Enclosing the natural occupation numbers of BeF

BeF has a bond of 1.37 Å, with z pointing from Be to F. Ĥ is the Coulomb Hamiltonian of 9 electrons (4 more are frozen) in 8 orbitals: 3σ² 4σ² 1π⁴ 5σ¹ of Hartree–Fock (ROHF) in cc-pVTZ, and the 3 virtual combinations closest to the ANO-RCC-MB space. Its rounded integrals define a finite-basis problem, not the continuum one. Energies are in mEh, with totals counted from E(ROHF) = −114.159 Eh. The spin-averaged Fock levels are 3σ −1552 (87% on F), 4σ −688 (97% on F), 1π −629 (95% on F), 5σ −136 (100% on Be), 2π 158 (95% on Be) and 6σ 413 (84% on Be). Percentages are uncertified weights of orbitals on atoms and, below, of vectors in excitations i → a of the ROHF determinant (only the largest are listed).

ψ is the lowest of 616 ²A₁ states (in C₂v), and n₁ ≥ … ≥ n₈ are the eigenvalues of its spin-summed one-electron density matrix. Given sharp floors L under its energy and β under the next level, bound them from the energies E and occupations of trial states φ: Ritz vectors in the Hartree–Fock determinant's Krylov spaces. Bounds are rounded outwards. Widths are taken from the printed bounds; other table entries, intermediate steps and diagnostics use unrounded values.

As an exception, sums of occupations come from their rounded bounds. The margin (±) from Weyl's inequality is rounded up.

The second ²A₁ level (68% 4σ → 5σ), rounded down, is β = 351. A verified Cholesky factorization of Ĥ − β plus a rank-one term proves that only ψ lies below it (this step needs the whole matrix, and is not timed below). A converged Temple bound gives L ≈ −20.9491. By Eckart, the angle between φ and ψ has sin²θ ≤ (E − L)/(β − L). Half of any orbital's occupation is a probability, sin²α, and no measurement separates two states by more than their angle, so α moves by at most θ. By min–max this holds for each n_k.

Krylov 4 lies 1.3049 above L, so θ ≤ arcsin √(1.3049/371.949) ≈ 0.05927. Its n₆ = 0.00904 has α = 0.0673, so ψ's lies between 2 sin²(0.0673 − θ) and 2 sin²(0.0673 + θ), in [0.0001, 0.0319]. Its n₄ = 1.99166 has α = 1.5062, so ψ's lies between 2 sin²(1.5062 − θ) and 2 sin²(1.5062 + θ), in [1.969, 2]. Weyl's inequality with the trace distance gives only n₆ = 0.0090 ± 0.119, which does not even prove it positive. The last column divides by the uncertified true n₆ = 0.0107.
φ | dimension | ms to find φ | E − L | θ ≤ | true θ (uncertified) | n₄ of φ | of ψ | n₆ of φ | of ψ | width/n₆
ROHF | 1 | <0.1 | 20.9 | 0.240 | 0.14 | 2 | [1.887, 2] | 0 | [0, 0.113] | 11
Krylov 2 | 2 | 1 | 5.30 | 0.120 | 0.086 | 1.9939 | [1.939, 2] | 0.0065 | [0, 0.062] | 5.8
Krylov 4 | 4 | 3 | 1.30 | 0.0593 | 0.048 | 1.9917 | [1.969, 2] | 0.0090 | [0.0001, 0.0319] | 3.0
Krylov 6 | 6 | 4 | 0.408 | 0.0332 | 0.024 | 1.9901 | [1.978, 1.998] | 0.0101 | [0.002, 0.022] | 1.9
Krylov 8 | 8 | 5 | 0.0936 | 0.0159 | 0.010 | 1.9898 | [1.9847, 1.9938] | 0.0106 | [0.0064, 0.0158] | 0.88
Krylov 12 | 12 | 7 | 0.00631 | 0.00412 | 0.0027 | 1.9897 | [1.9885, 1.9909] | 0.0106 | [0.0094, 0.0119] | 0.23
Krylov 16 | 16 | 9 | 0.000236 | 0.000797 | 0.00053 | 1.9897 | [1.98943, 1.98990] | 0.0107 | [0.01044, 0.01092] | 0.045

With Krylov 16's θ ≤ 0.000797:
occupation | φ's natural orbital | in φ | α | in ψ
n₁ | 66% 3σ | 1.99966 | 1.55782 | [1.999620, 1.999704]
n₂ | 66% 4σ | 1.99216 | 1.50816 | [1.99196, 1.99237]
n₃, n₄ | 100% 1π | 1.98966 | 1.49885 | [1.98943, 1.98990]
n₅ | 100% 5σ | 0.99845 | 0.78462 | [0.9968, 1.0001]
n₆, n₇ | 100% 2π | 0.01068 | 0.07313 | [0.01044, 0.01092]
n₈ | 100% 6σ | 0.00904 | 0.06729 | [0.00882, 0.00926]

The weak occupations, from n₆ on, add up to [0.0297, 0.0311], while 9 less the others gives [0.0280, 0.0328]. Between 0.02 and 1.98, a common rule for choosing active orbitals, lies n₅, and provably no others. Lowering L by 0.1 would widen n₆ to [0.0064, 0.0160], by 1 to [0.0009, 0.0311] and by 10 to [0, 0.110].

Varying Be–F, with new orbitals, Krylov 16 gives:
Be–F | E − L | β − L | θ ≤ | n₄ of φ | of ψ | n₆ of φ | of ψ
1.20 Å | 0.000143 | 421 | 0.000582 | 1.9890 (1π) | [1.98883, 1.98918] | 0.0110 (2π) | [0.01084, 0.01120]
1.37 Å | 0.000236 | 372 | 0.000797 | 1.9897 (1π) | [1.98943, 1.98990] | 0.0107 (2π) | [0.01044, 0.01092]
1.60 Å | 0.000613 | 295 | 0.00145 | 1.9852 (4σ) | [1.98471, 1.98571] | 0.0147 (6σ) | [0.01425, 0.01524]
1.80 Å | 0.00249 | 230 | 0.00330 | 1.9767 (4σ) | [1.9752, 1.9781] | 0.0215 (6σ) | [0.0201, 0.0229]
2.20 Å | 0.0493 | 125 | 0.0199 | 1.9524 (4σ) | [1.939, 1.964] | 0.0389 (6σ) | [0.028, 0.051]